Is there a gap in a chain that penalizes one entangled pair state?

Each site of an infinite chain has the states |0⟩, |1⟩, |2⟩, and H = Σhᵢ, where hᵢ acts on 2 consecutive sites as P₁, the projector on
P₁: 3|01⟩ + |10⟩ + 2|22⟩
Bound Δ, the infimum of the positive spectrum over all finite defects and domain walls between zero-energy states.

All bounds are rounded outwards (lower ones down, upper ones up). The percentage width comes from the printed bounds, as does the percentage after “at least”, which is rounded down.

The moves conserve the count 2N(1) + N(2). Up to period 3, the repeating patterns on which no term acts are 0, 1, 02, 12, 002 and 112.

Upper bounds. H maps a finite defect in such patterns only to other shapes and positions of it, and any positive level among these is at least Δ (z is the Bloch phase per step, tried at ±1). A search of hundreds of defects for low levels gave these examples:
- …000 1 000… and …000 22 000… form a closed class, which travels in steps of 1. On it 14H = [[10+3z+3z⁻¹,6+2z⁻¹], [6+2z,4]]. At z = −1 there is 1 zero mode, and the next level is 4/7.
- …0202 2 2020…, …2020 1 0202…, …2020 01 2020… and …0202 10 0202… form a closed class, which travels in steps of 2. On it 14H = [[8,2+6z⁻¹,6,2], [2+6z,10,3,3z], [6,3,9,0], [2,3z⁻¹,0,1]]. At z = 1 there are 2 zero modes, and the next level is 1/2.

On 3 sites, h₁+h₂ splits the strings on which it acts into connected classes:
001 010 022 100 220 (and 1 more with this spectrum): [[9,3,6,0,0], [3,10,2,3,6], [6,2,4,0,0], [0,3,0,1,2], [0,6,0,2,4]]/14, eigenvalues 0 (×3), 11/14, 17/14
012 102 201 210 222: [[9,3,0,0,6], [3,1,0,0,2], [0,0,9,3,6], [0,0,3,1,2], [6,2,6,2,8]]/14, eigenvalues 0 (×3), 5/7, 9/7

A short certificate, checked exactly, is M = {h₁,h₂} + (2/7)h₁ + (2/7)h₂ ≥ 0, with h² = h. The anticommutators have total weight 1 at distance 1, as in H², and farther terms commute and have products ≥ 0. So the translates of M add up to at most H² − (3/7)H, and Δ ≥ 3/7. On each class of connected states on which a term acts, M is
001 010 022 100 220 (and 1 more with this spectrum): [[36,39,24,9,18], [39,58,26,15,30], [24,26,16,6,12], [9,15,6,4,8], [18,30,12,8,16]]/196, eigenvalues 0 (×3), 11/196, 17/28
012 102 201 210 222: [[9,3,9,3,12], [3,1,3,1,4], [9,3,9,3,12], [3,1,3,1,4], [12,4,12,4,16]]/49, eigenvalues 0 (×4), 36/49

Lower bounds. Let εₘ be the least nonzero level of m consecutive terms with open ends. Terms more than 1 apart commute, so their products are ≥ 0, and ‖h‖ ≤ 1. Squaring the block and adding its translates, as Knabe did, then gives Δ ≥ (mεₘ − 1)/(m − 1). Gosset and Mozgunov's weights j(m + 1 − j) on the terms give (25/18)(ε₃ − 3/10) at m = 3. More flexibly, a semidefinite program makes Σᵢⱼhᵢhⱼ/(m − |i − j|) − γΣhᵢ/m + Y⊗1 − 1⊗Y ≥ 0 on the block, where Y acts on the excited states of m − 1 terms, within each class of strings that they connect. Over all translates Y cancels and only distant products are missing, so H² ≥ γH and Δ ≥ γ.
m | largest matrix | εₘ ≥ | in the class of | Knabe | Gosset–Mozgunov | unknowns in Y | γ | seconds
2 | 5 | 5/7 | 012 | 3/7 | 3/7 | 1 | 0.428 | 0.02
3 | 15 | 0.6187 | 0011 | 0.428 | 0.442 | 9 | 0.472 | 0.04
4 | 29 | 0.5695 | 00112 | 0.426 | 0.439 | 72 | 0.475 | 0.1
5 | 87 | 0.5426 | 000111 | 0.428 | 0.437 | 579 | 0.476 | 0.6
6 | 181 | 0.5257 | 0001112 | 0.430 | 0.434 | – | not run | 0.3

What mattered at m = 5. Each version of that inequality is limited by a worst block state (uncertified), whose products at distance 0, 1, … add up to about the best γ, in units of its energy. With Y = 0 it has 9, 25, 32, 25, 9% of its energy on successive terms, whereas Y forces equal shares.
version | products by distance | γ
Y = 0 | 1.000, −0.574, 0.003, ≈0, ≈0 | 0.429
no products beyond distance 1 | 1.000, −0.535 | 0.464
full | 1.000, −0.526, 0.002, ≈0, ≈0 | 0.476

So 0.476 ≤ Δ ≤ 1/2, a width of 4.8% of the upper bound. The level ε₆ exceeds Δ by at least 5.1%.